Density-matrix bounds for thionylimide (HNSO) as it twists about N–S, (8e, 7o)

The model geometry is planar Cs, with these bond lengths in Å: N–S 1.52; S–O 1.47; N–H 1.03. Angles: O–S–N 120°, H–N–S 115°. Dihedral: H–N–S–O 0°. From there the two halves turn rigidly about N–S, until the dihedral H–N–S–O is θ = 0°, 30°, 60°, 90°, 120°, 150° and 180°. At each point H is the Coulomb Hamiltonian of 8 electrons in the 7 natural orbitals of a singlet CASSCF/cc-pVDZ solution, with 12 inner orbitals kept full. This finite model is defined by its integrals in double precision, and its lower bounds say nothing about the continuum.

Orbitals at 0° (main atomic weights):
1: π(N–S, S–O); S 3p 54%, O 2p 31%
2: σ(N–S, S–O); S 3p 41%, N 2p 28%
3: σ(N–S, S–O); O 2p 46%, N 2p 33%
4: nonbonding π; N 2p 49%, O 2p 45%
5: π*(N–S, S–O); S 3p 43%, N 2p 34%
6: σ*(N–S, S–O); S 3p 32%, S 3s 19%, O 2p 19%
7: σ*(N–S, S–O); S 3p 43%, N 2p 11%, non-valence 24%

E(θ) is H's lowest singlet eigenvalue, in millihartree (mEh) from −527.331 hartree. The correlation energy will mean its depth below the restricted Hartree–Fock solution of H that is reached from Φ, the closed-shell determinant of these orbitals with most weight in that state. How do the lower bounds hold up along this path, and do MP2 or coupled cluster fall below them?

Energy bounds are rounded outwards (lower ones down, upper ones up), and MP2, CCSD and CCSD(T) energies towards E. The bounds' gaps, and the percentages that follow, come from the printed numbers.

⟨H⟩ is linear in the one- and two-electron density matrices (the moments), so its minimum under conditions that every state obeys is a lower bound, here certified in interval arithmetic. The minimizing moments are called the optimum. With annihilators a, occupations n = a†a and their total N, ⟨B†B⟩ ≥ 0 for any linear combination B of monomials aa (D), a†a† (Q) or a†a (G). For aaa (T1) or a†aa (T2), the three-electron terms cancel in ⟨B†B + BB†⟩ ≥ 0. The moments are spin-invariant, and obey the sum rules ⟨X(N − 8)⟩ = ⟨XS_z⟩ = 0 for X = 1 or a†a.

Full CI gives the trial state Ψ, which is numerically exact, so the gaps below are the lower bounds' own slack.
θ | natural occupations | weight of Φ | correlation energy | E ≤
0° | 1.98 1.98 1.97 1.92 0.10 0.04 0.02 | 0.92 | 110 | −113.004
30° | 1.98 1.98 1.97 1.91 0.11 0.04 0.02 | 0.92 | 111 | −104.774
60° | 1.99 1.97 1.97 1.90 0.12 0.04 0.02 | 0.91 | 114 | −83.934
90° | 1.99 1.97 1.96 1.90 0.12 0.04 0.01 | 0.91 | 112 | −63.885
120° | 1.99 1.98 1.96 1.89 0.13 0.04 0.01 | 0.91 | 109 | −70.926
150° | 1.99 1.97 1.96 1.89 0.13 0.04 0.01 | 0.91 | 106 | −89.017
180° | 1.99 1.97 1.97 1.89 0.13 0.04 0.01 | 0.91 | 104 | −96.620

Lower bounds, with each gap as a share of the correlation energy:
θ | DQ | DQG | DQG+T1 | DQG+T1+T2
0° | −405 (265%) | −120.44 (6.8%) | −116.38 (3.1%) | −113.526 (0.47%)
30° | −401 (267%) | −112.70 (7.1%) | −108.51 (3.4%) | −105.285 (0.46%)
60° | −399 (276%) | −93.31 (8.2%) | −88.93 (4.4%) | −84.430 (0.44%)
90° | −372 (275%) | −72.90 (8.0%) | −68.70 (4.3%) | −64.353 (0.42%)
120° | −330 (238%) | −77.60 (6.1%) | −74.38 (3.2%) | −71.291 (0.33%)
150° | −341 (238%) | −95.62 (6.2%) | −92.42 (3.2%) | −89.381 (0.34%)
180° | −348 (242%) | −103.33 (6.5%) | −100.07 (3.3%) | −96.989 (0.35%)
mean seconds | 0.3 | 0.6 | 1.2 | 9.6

Next is the DQG optimum, uncertified. An eigenvalue is the least value of a condition's mean square over B with coefficients of norm 1 (– if above −10⁻⁵).
θ | DQG gap | largest difference from Ψ's occupations | T1 eigenvalue | T2 eigenvalue | gap closed by T1
0° | 7.436 | 0.011 | −0.0055 | −0.0077 | 55%
30° | 7.926 | 0.012 | −0.0053 | −0.0074 | 53%
60° | 9.376 | 0.020 | −0.0046 | −0.0078 | 47%
90° | 9.015 | 0.020 | −0.0046 | −0.0078 | 47%
120° | 6.674 | 0.014 | −0.0044 | −0.0069 | 48%
150° | 6.603 | 0.013 | −0.0038 | −0.0059 | 48%
180° | 6.71 | 0.013 | −0.0035 | −0.0056 | 49%

At 0°, Ψ has the leading weights |2222000⟩ 0.923, |2220200⟩ 0.031, |2211110⟩ 0.014 (digits are occupations of that point's natural orbitals, in order). The DQG optimum violates T2, for example on orbitals 1 [π(N–S, S–O)], 4 [nonbonding π] and 5 [π*(N–S, S–O)]. Take B₁ = a†₄↓a₄↑a₁↑ and B₂ = a†₁↓a₅↑a₁↑ (braces are anticommutators).
rounded mean of | Ψ | DQG
{B₁†, B₁} = n₁↑n₄↑(1−n₄↓) + (1−n₁↑)(1−n₄↑)n₄↓ = n₄↓ + n₁↑n₄↑ − n₁↑n₄↓ − n₄↑n₄↓ | 0.0088 | 0.0067
{B₂†, B₂} = n₁↑(1−n₁↓)n₅↑ + (1−n₁↑)n₁↓(1−n₅↑) | 0.0013 | 0.0006
{B₁†, B₂} = −[n₁↑ + (1−n₁↑)]a†₁↓a†₄↑a₅↑a₄↓ = −a†₁↓a†₄↑a₅↑a₄↓ | −0.0023 | −0.0035
In the last column the cross term's size exceeds the Cauchy–Schwarz limit √(0.0067×0.0006) = 0.0020. For B = B₁ + 2B₂, ⟨B†B + BB†⟩ = 0.0067 + 4×0.0006 − 4×0.0035 = −0.0049, against 0.0048 in Ψ. Alone, this 2×2 block gives E ≥ −120.36, closing 1.1% of the gap.

That optimum also violates T1, for example on orbitals 1 [π(N–S, S–O)], 4 [nonbonding π] and 5 [π*(N–S, S–O)]. Take B₁ = a₄↓a₄↑a₁↑ and B₂ = a₅↓a₅↑a₁↑.
rounded mean of | Ψ | DQG
{B₁†, B₁} = n₁↑n₄↑n₄↓ + (1−n₁↑)(1−n₄↑)(1−n₄↓) = 1 − n₁↑ − n₄↑ − n₄↓ + n₁↑n₄↑ + n₁↑n₄↓ + n₄↑n₄↓ | 0.9390 | 0.9369
{B₂†, B₂} = n₁↑n₅↑n₅↓ + (1−n₁↑)(1−n₅↑)(1−n₅↓) | 0.0339 | 0.0353
{B₁†, B₂} = [n₁↑ + (1−n₁↑)]a†₄↑a†₄↓a₅↓a₅↑ = a†₄↑a†₄↓a₅↓a₅↑ | −0.1734 | −0.1858
In the last column the cross term's size exceeds the Cauchy–Schwarz limit √(0.9369×0.0353) = 0.1819. For B = B₁ + 5B₂, ⟨B†B + BB†⟩ = 0.9369 + 25×0.0353 − 10×0.1858 = −0.0386, against 0.0525 in Ψ. Alone, this 2×2 block gains next to nothing.

At 60°, where the DQG gap is largest in mEh, Ψ has the leading weights |2222000⟩ 0.911, |2220200⟩ 0.036, |2211110⟩ 0.012. The DQG optimum violates T1, for example on orbitals 2 [π(N–S, S–O)], 4 [nonbonding], 5 [π*(N–S, S–O)], 6 [σ*(N–S, S–O)] and 7 [partly outer]. Take B₁ = a₇↑a₆↑a₄↑ and B₂ = a₇↑a₅↑a₂↑.
rounded mean of | Ψ | DQG
{B₁†, B₁} = n₄↑n₆↑n₇↑ + (1−n₄↑)(1−n₆↑)(1−n₇↑) = 1 − n₄↑ − n₆↑ − n₇↑ + n₄↑n₆↑ + n₄↑n₇↑ + n₆↑n₇↑ | 0.0433 | 0.0503
{B₂†, B₂} = n₂↑n₅↑n₇↑ + (1−n₂↑)(1−n₅↑)(1−n₇↑) | 0.0034 | 0.0017
{B₁†, B₂} = [n₇↑ + (1−n₇↑)]a†₄↑a†₆↑a₅↑a₂↑ = a†₄↑a†₆↑a₅↑a₂↑ | 0.0100 | 0.0112
In the last column the cross term's size exceeds the Cauchy–Schwarz limit √(0.0503×0.0017) = 0.0092. For B = B₁ − 4B₂, ⟨B†B + BB†⟩ = 0.0503 + 16×0.0017 − 8×0.0112 = −0.0121, against 0.0177 in Ψ. Alone, this 2×2 block gives E ≥ −93.27, closing 0.4% of the gap.

That optimum also violates T2, for example on orbitals 2 [π(N–S, S–O)], 4 [nonbonding], 5 [π*(N–S, S–O)] and 7 [partly outer]. Take B₁ = a†₄↓a₇↑a₅↑, B₂ = a†₅↓a₇↑a₄↑, B₃ = a†₄↓a₇↑a₂↑ and B₄ = a†₇↓a₇↑a₅↑.
rounded mean of | Ψ | DQG
{B₁†, B₁} = (1−n₄↓)n₅↑n₇↑ + n₄↓(1−n₅↑)(1−n₇↑) = n₄↓ − n₄↓n₅↑ − n₄↓n₇↑ + n₅↑n₇↑ | 0.9221 | 0.9142
{B₂†, B₂} = n₄↑(1−n₅↓)n₇↑ + (1−n₄↑)n₅↓(1−n₇↑) | 0.0401 | 0.0473
{B₃†, B₃} = n₂↑(1−n₄↓)n₇↑ + (1−n₂↑)n₄↓(1−n₇↑) | 0.0101 | 0.0102
{B₄†, B₄} = n₅↑n₇↑(1−n₇↓) + (1−n₅↑)(1−n₇↑)n₇↓ | 0.0028 | 0.0007
{B₁†, B₂} = −[n₇↑ + (1−n₇↑)]a†₅↑a†₅↓a₄↓a₄↑ = −a†₅↑a†₅↓a₄↓a₄↑ | 0.1843 | 0.1955
{B₁†, B₃} = [(1−n₄↓)n₇↑ − n₄↓(1−n₇↑)]a†₅↑a₂↑ = −(n₄↓ − n₇↑)a†₅↑a₂↑ | 0.0018 | 0.0033
{B₁†, B₄} = −[n₅↑n₇↑ − (1−n₅↑)(1−n₇↑)]a†₇↓a₄↓ = (1 − n₅↑ − n₇↑)a†₇↓a₄↓ | 0.0002 | 0.0013
{B₂†, B₃} = −[n₇↑ + (1−n₇↑)]a†₄↑a†₄↓a₅↓a₂↑ = −a†₄↑a†₄↓a₅↓a₂↑ | 0.0010 | 0.0014
{B₂†, B₄} = −[n₇↑ + (1−n₇↑)]a†₄↑a†₇↓a₅↓a₅↑ = −a†₄↑a†₇↓a₅↓a₅↑ | −0.0009 | −0.0021
{B₃†, B₄} = [n₇↑ + (1−n₇↑)]a†₂↑a†₇↓a₅↑a₄↓ = a†₂↑a†₇↓a₅↑a₄↓ | −0.0022 | −0.0030
For B = B₁ − 4B₂ − 3B₃ − 11B₄, the last column gives ⟨B†B + BB†⟩ = 0.9142 + 16×0.0473 + 9×0.0102 + 121×0.0007 − 8×0.1955 − 6×0.0033 − 22×0.0013 + 24×0.0014 − 88×0.0021 − 66×0.0030 = −0.1141, against 0.3034 in Ψ. Alone, this 4×4 block gives E ≥ −93.27, closing 0.4% of the gap.

At 90°, Ψ has the leading weights |2222000⟩ 0.913, |2220200⟩ 0.033, |2211110⟩ 0.0097. The DQG optimum violates T1, for example on orbitals 2 [mixed], 3 [π(N–S, S–O)], 5 [π*(N–S, S–O)] and 7 [outer]. Take B₁ = a₇↑a₅↑a₃↑ and B₂ = a₇↑a₅↑a₂↑.
rounded mean of | Ψ | DQG
{B₁†, B₁} = n₃↑n₅↑n₇↑ + (1−n₃↑)(1−n₅↑)(1−n₇↑) = 1 − n₃↑ − n₅↑ − n₇↑ + n₃↑n₅↑ + n₃↑n₇↑ + n₅↑n₇↑ | 0.0060 | 0.0044
{B₂†, B₂} = n₂↑n₅↑n₇↑ + (1−n₂↑)(1−n₅↑)(1−n₇↑) | 0.0057 | 0.0041
{B₁†, B₂} = [n₅↑n₇↑ − (1−n₅↑)(1−n₇↑)]a†₃↑a₂↑ = −(1 − n₅↑ − n₇↑)a†₃↑a₂↑ | −0.0049 | −0.0053
In the last column the cross term's size exceeds the Cauchy–Schwarz limit √(0.0044×0.0041) = 0.0042. For B = B₁ + B₂, ⟨B†B + BB†⟩ = 0.0044 + 0.0041 − 2×0.0053 = −0.0021, against 0.0019 in Ψ. Alone, this 2×2 block, the better of two tried, gives E ≥ −72.80, closing 1.1% of the gap.

MP2, CCSD (iterated from the CISD amplitudes) and CCSD(T) are floating-point values for the same H, on the restricted Hartree–Fock solution that Φ relaxes to.
θ | HOMO–LUMO gap (hartree) | MP2 | CCSD | CCSD(T)
0° | 0.56 | −94.3 | −109.1 | −112.09
30° | 0.55 | −85.4 | −100.7 | −103.84
60° | 0.54 | −62.5 | −79.3 | −83.02
90° | 0.56 | −42.7 | −59.5 | −62.99
120° | 0.55 | −47.7 | −67.7 | −70.14
150° | 0.55 | −65.2 | −85.8 | −88.32
180° | 0.55 | −73.2 | −93.4 | −95.95
All the values shown lie above the upper bounds, and so above E.

One point's lower bound and another's upper bound enclose E(90°) − E(0°), which the trial energies put at 49.119.
conditions | at least | at most | width over that
DQG | −72.90 − (−113.004) = 40.104 | −63.885 − (−120.44) = 56.555 | 33%
DQG+T1 | −68.70 − (−113.004) = 44.304 | −63.885 − (−116.38) = 52.495 | 17%
DQG+T1+T2 | −64.353 − (−113.004) = 48.651 | −63.885 − (−113.526) = 49.641 | 2.0%
DQG proves that 0° is the lowest of these points in this orbital space, whereas DQ cannot rule out 30°, 60°, 90°, 120°, 150° or 180°.